Temple–Kato bounds from the top down for a linear rotor in an axial field

(a) A linear rotor has H = L² + V with V = cos θ − 4 cos³θ, in units of its rotational constant. E₀ < E₁ < … are its levels among functions of θ alone. Starting from a crude lower bound on E₂, enclose E₁ and then E₀.
(b) As in (a), with V = 2 cos θ − 4 cos³θ.
(c) As in (a), with V = 4 cos θ − 4 cos³θ.

Bounds are rounded outwards (lower ones down, upper ones up), and energy variances are rounded up. Gaps and percentages come from the rounded numbers as printed.

(a) Here ∇²ψ = ψ″ + ψ′ cot θ, with weight sin θ. With c = cos θ ∈ [−1, 1], V = c − 4c³.

Without V, level n is n(n + 1). Since
  V + 3 = −4c³ + c + 3 = (1 − c)[4(c + 1/2)² + 2] ≥ 0
min–max gives E₂ ≥ 6 − 3 = 3.

Write η for a state's mean energy and σ² for its variance. For χ = −1/2 + c + c²/2, (H − 2)χ = −2c⁵ − 4c⁴ + 5c³/2 + 3c² − c/2. Averaging over the normalized measure, ⟨cⁿ⁺²⟩/⟨cⁿ⟩ = (n + 1)/(n + 3) and odd moments vanish, so ⟨c²⟩ = 1/3, ⟨c⁴⟩ = 1/5, ⟨c⁶⟩ = 1/7, ⟨c⁸⟩ = 1/9 and ⟨c¹⁰⟩ = 1/11. Then
  ‖χ‖² = ⟨c⁴/4 + c³ + c²/2 − c + 1/4⟩ = 1/20 + 1/6 + 1/4 = 7/15
  (χ, (H − 2)χ) = ⟨−c⁷ − 4c⁶ − 7c⁵/4 + 6c⁴ + 3c³/2 − 2c² + c/4⟩ = −4/7 + 6/5 − 2/3 = −4/105
  ‖(H − 2)χ‖² = ⟨4c¹⁰ + 16c⁹ + 6c⁸ − 32c⁷ − 63c⁶/4 + 19c⁵ + 13c⁴/2 − 3c³ + c²/4⟩ = 4/11 + 2/3 − 9/4 + 13/10 + 1/12 = 9/55
so η₁ = 2 + (−4/105)/(7/15) = 94/49 and σ₁² = (9/55)/(7/15) − (4/49)² < 0.344. As (H − E₁)(H − 3) ≥ 0, E₁ ≥ 94/49 − 0.344/(3 − 94/49) > 1.600.

Now E₁ ≥ 8/5 serves in Temple's inequality for the lowest level. For ψ = 1 + c/2, Hψ = −2c⁴ − 4c³ + c²/2 + 2c. With the same moments,
  ‖ψ‖² = ⟨c²/4 + c + 1⟩ = 1/12 + 1 = 13/12
  (ψ, Hψ) = ⟨−c⁵ − 4c⁴ − 15c³/4 + 3c²/2 + 2c⟩ = −4/5 + 1/2 = −3/10
  ‖Hψ‖² = ⟨4c⁸ + 16c⁷ + 14c⁶ − 12c⁵ − 63c⁴/4 + 2c³ + 4c²⟩ = 4/9 + 2 − 63/20 + 4/3 = 113/180
so η = (−3/10)/(13/12) = −18/65 and σ² = (113/180)/(13/12) − (18/65)² < 0.503. Thus E₀ ≥ −18/65 − 0.503/(8/5 + 18/65) > −0.545.

Since E₀ ≤ −18/65, also (H + 18/65)(H − E₁) ≥ 0, and χ gives Kato's E₁ ≤ 94/49 + 0.344/(94/49 + 18/65) < 2.076.

So −0.545 ≤ E₀ ≤ −0.276, a gap of 10% of the zero-point energy (2.65). Numerically (uncertified) E₀ ≈ −0.3527. On the same scale the lower bound misses it by 7.3%, and the upper by 2.9%. The interval 1.600 ≤ E₁ ≤ 2.076, around the numerical 1.9333, is 21% of the numerical spacing. Note that η₁ ≈ 1.9184 lies below E₁, so it is no upper bound.

(b) With c = cos θ ∈ [−1, 1], V = 2c − 4c³.

Without V, level n is n(n + 1). Since
  V + 2 = −4c³ + 2c + 2 = (1 − c)[4(c + 1/2)² + 1] ≥ 0
min–max gives E₂ ≥ 6 − 2 = 4.

For χ = −1/4 + c + c²/2, (H − 2)χ = −2c⁵ − 4c⁴ + 2c³ + 4c² − c/2 − 1/2. Averaging over the normalized measure, ⟨cⁿ⁺²⟩/⟨cⁿ⟩ = (n + 1)/(n + 3) and odd moments vanish, so ⟨c²⟩ = 1/3, ⟨c⁴⟩ = 1/5, ⟨c⁶⟩ = 1/7, ⟨c⁸⟩ = 1/9 and ⟨c¹⁰⟩ = 1/11. Then
  ‖χ‖² = ⟨c⁴/4 + c³ + 3c²/4 − c/2 + 1/16⟩ = 1/20 + 1/4 + 1/16 = 29/80
  (χ, (H − 2)χ) = ⟨−c⁷ − 4c⁶ − 5c⁵/2 + 5c⁴ + 13c³/4 − 7c²/4 − 3c/8 + 1/8⟩ = −4/7 + 1 − 7/12 + 1/8 = −5/168
  ‖(H − 2)χ‖² = ⟨4c¹⁰ + 16c⁹ + 8c⁸ − 32c⁷ − 26c⁶ + 22c⁵ + 18c⁴ − 6c³ − 15c²/4 + c/2 + 1/4⟩ = 4/11 + 8/9 − 26/7 + 18/5 − 5/4 + 1/4 = 479/3465
so η₁ = 2 + (−5/168)/(29/80) = 1168/609 and σ₁² = (479/3465)/(29/80) − (50/609)² < 0.375. As (H − E₁)(H − 4) ≥ 0, E₁ ≥ 1168/609 − 0.375/(4 − 1168/609) > 1.737.

Now E₁ ≥ 5/3 serves in Temple's inequality for the lowest level. For ψ = 1, Hψ = 2c − 4c³. With the same moments,
  (ψ, Hψ) = ⟨−4c³ + 2c⟩ = 0
  ‖Hψ‖² = ⟨16c⁶ − 16c⁴ + 4c²⟩ = 16/7 − 16/5 + 4/3 = 44/105
so η = 0 and σ² = 44/105. Thus E₀ ≥ −(44/105)/(5/3) = −44/175 > −0.252.

Since E₀ ≤ 0, also H(H − E₁) ≥ 0, and χ gives Kato's E₁ ≤ 1168/609 + 0.375/(1168/609) < 2.114.

So −0.252 ≤ E₀ ≤ 0.000, a gap of 13% of the zero-point energy (1.94). Numerically (uncertified) E₀ ≈ −0.0588. On the same scale the lower bound misses it by 10%, and the upper by 3.0%. The interval 1.737 ≤ E₁ ≤ 2.114, around the numerical 1.8803, is 19% of the numerical spacing.

(c) With c = cos θ ∈ [−1, 1], V = 4c − 4c³.

Without V, level n is n(n + 1). Since
  V + 8/5 = −4c³ + 4c + 8/5 = (c + 3/5)²(22/5 − 4c) + (2/5)(c + 1/5)² ≥ 0
min–max gives E₂ ≥ 6 − 8/5 = 22/5.

For χ = 1/3 + c − c²/3, (H − 2)χ = 4c⁵/3 − 4c⁴ − 8c³/3 + 8c²/3 + 4c/3. Averaging over the normalized measure, ⟨cⁿ⁺²⟩/⟨cⁿ⟩ = (n + 1)/(n + 3) and odd moments vanish, so ⟨c²⟩ = 1/3, ⟨c⁴⟩ = 1/5, ⟨c⁶⟩ = 1/7, ⟨c⁸⟩ = 1/9 and ⟨c¹⁰⟩ = 1/11. Then
  ‖χ‖² = ⟨c⁴/9 − 2c³/3 + 7c²/9 + 2c/3 + 1/9⟩ = 1/45 + 7/27 + 1/9 = 53/135
  (χ, (H − 2)χ) = ⟨−4c⁷/9 + 8c⁶/3 − 8c⁵/3 − 44c⁴/9 + 4c³/3 + 20c²/9 + 4c/9⟩ = 8/21 − 44/45 + 20/27 = 136/945
  ‖(H − 2)χ‖² = ⟨16c¹⁰/9 − 32c⁹/3 + 80c⁸/9 + 256c⁷/9 − 32c⁶/3 − 224c⁵/9 + 64c³/9 + 16c²/9⟩ = 16/99 + 80/81 − 32/21 + 16/27 = 1360/6237
so η₁ = 2 + (136/945)/(53/135) = 878/371 and σ₁² = (1360/6237)/(53/135) − (136/371)² < 0.422. As (H − E₁)(H − 22/5) ≥ 0, E₁ ≥ 878/371 − 0.422/(22/5 − 878/371) > 2.159.

Now E₁ ≥ 17/8 serves in Temple's inequality for the lowest level. For ψ = 1 − c, Hψ = 4c⁴ − 4c³ − 4c² + 2c. With the same moments,
  ‖ψ‖² = ⟨c² − 2c + 1⟩ = 1/3 + 1 = 4/3
  (ψ, Hψ) = ⟨−4c⁵ + 8c⁴ − 6c² + 2c⟩ = 8/5 − 2 = −2/5
  ‖Hψ‖² = ⟨16c⁸ − 32c⁷ − 16c⁶ + 48c⁵ − 16c³ + 4c²⟩ = 16/9 − 16/7 + 4/3 = 52/63
so η = (−2/5)/(4/3) = −3/10 and σ² = (52/63)/(4/3) − (3/10)² = 1111/2100. Thus E₀ ≥ −3/10 − (1111/2100)/(17/8 + 3/10) = −2111/4074 > −0.519.

Since E₀ ≤ −3/10, also (H + 3/10)(H − E₁) ≥ 0, and χ gives Kato's E₁ ≤ 878/371 + 0.422/(878/371 + 3/10) < 2.525.

So −0.519 ≤ E₀ ≤ −0.300, a gap of 19% of the zero-point energy (1.15). Numerically (uncertified) E₀ ≈ −0.3904. On the same scale the lower bound misses it by 11%, and the upper by 7.9%. The interval 2.159 ≤ E₁ ≤ 2.525, around the numerical 2.3210, is 13% of the numerical spacing.